Delsarte–Yudin bounds for 52 axes on ℝP² with the soft-core repulsion 1/(1 + (r/0.6)⁶)

N = 52 undirected axes in ℝ³ act as classical particles. Two at an angle θ have the distance r = sin θ. The energy E sums 1/(1 + (r/0.6)⁶) over all 1326 pairs, and E₀ is its minimum. Particles may coincide.

Bounds are rounded outwards (lower ones down, upper ones up). Gaps and the slack on the trial come from the printed bounds.

Write 1/(1 + (r/0.6)⁶) as f(t), with t = cos²θ. The zonal polynomials of ℝP² are P₁ = (3t − 1)/2, P₂ = (35t² − 30t + 3)/8, P₃ = (231t³ − 315t² + 105t − 5)/16, P₄ = (6435t⁴ − 12012t³ + 6930t² − 1260t + 35)/128, P₅ = (46189t⁵ − 109395t⁴ + 90090t³ − 30030t² + 3465t − 63)/256, … By the addition theorem, each structure factor S_k = 1 + (1/26) Σ_pairs P_k(t) is a sum of squares. For h = Σ c_k P_k,
E = 1352 c₀ − 26 h(1) + Σ_pairs (f − h) + 26 Σ_(k≥1) c_k S_k,
so E₀ ≥ 1352 c₀ − 26 h(1) if h ≤ f and c₁, c₂, … ≥ 0. Numerically f = 0.263 + 0.644 P₁ + 0.285 P₂ − 0.0605 P₃ − 0.125 P₄ − 0.0477 P₅ + 0.0138 P₆ + … The negative P₃ term rules out h = f.

Linear programs find h, and interval arithmetic proves h ≤ f. The dual optimum (uncertified) gives a particle w partners at each contact point t, and its first negative S_k shows the least degree worth trying next.
degree | t (w) with w ≥ 0.01 | f(t) | lower bound | next S_k ≤ −0.002 (k ≤ 30) | seconds
1 | 0.32 (51) | 0.129 | 171 | S₂ = −18 | 0.03
2 | 0 (17.8), 0.411 (28.6), 1 (4.6) | 0.045, 0.186, 1 | 277.65 | S₅ = −2.9 | 0.02
5 | 0.009 (19), 0.427 (27.7), 1 (4.4) | 0.046, 0.199, 1 | 278.72 | – | 0.03

The best of 300 descents puts the particles on 10 sites, to within r = 0.02: 2 sites holding 6 and 8 sites holding 5. Pairs of sites lie at t = 0 (×5), 0.001 (×8), 0.024 (×4), 0.140 (×2), 0.313 (×4), 0.423 (×8), 0.472 (×4), 0.475 (×8), 0.478 (×2). Its S_k start 0.011, 0.0021, 1.2, 16, 0.63, 2.8. Its verified energy gives 278.72 ≤ E₀ ≤ 281.30. Random positions average 349.23, so the correlation energy (the amount that the upper bound saves) is 67.93. Relative to the correlation energy, the gap is 162% at degree 1, 5.4% at 2 and 3.8% at 5.

A short certificate is exactly
h = 0.22538 + 0.527 P₁ + 0.2311 P₂ + 0.0165 P₅,
with h ≤ f proved on 16 subintervals. It has h(1) = 0.99998 against f(1) = 1, so E₀ ≥ 278.71. Its slack on the trial is 2.59. From unrounded values, the S_k supply 16.8% of that, including S₁ (5.9%) and S₅ (10.4%). The table shares out the rest, assigning the trial's pairs to the nearest local minimum of f − h.
t | P₁, P₂, P₅ | f | h | pairs | share of slack
0.009 | −0.487, 0.342, −0.134 | 0.04575 | 0.04574 | 506 | 17.4%
0.427 | 0.141, −0.429, −0.101 | 0.19871 | 0.19871 | 710 | 65.7%
1 | 1, 1, 1 | 1.00000 | 0.99998 | 110 | 0.1%

The same h gives E₀ ≥ 0.11269N² − 0.49999N for every N.
N | lower | trial's sites × occupancy | upper
50 | 256.72 | 1×6 + 8×5 + 1×4 | 259.26
51 | 267.60 | 5×6 + 1×5 + 4×4 | 270.52
52 | 278.71 | 2×6 + 8×5 | 281.30
53 | 290.04 | 5×6 + 3×5 + 2×4 | 292.90
54 | 301.60 | 5×6 + 4×5 + 1×4 | 304.45

Must particles come close? If all pairs have r ≥ r₀, h ≤ f is only needed there, and degree 30 gives E ≥ 278.83 for r₀ = 0.02, E ≥ 279.89 for r₀ = 0.05 and E ≥ 285.98 for r₀ = 0.1. The last exceeds the upper bound, so every ground state has a pair with r < 0.1.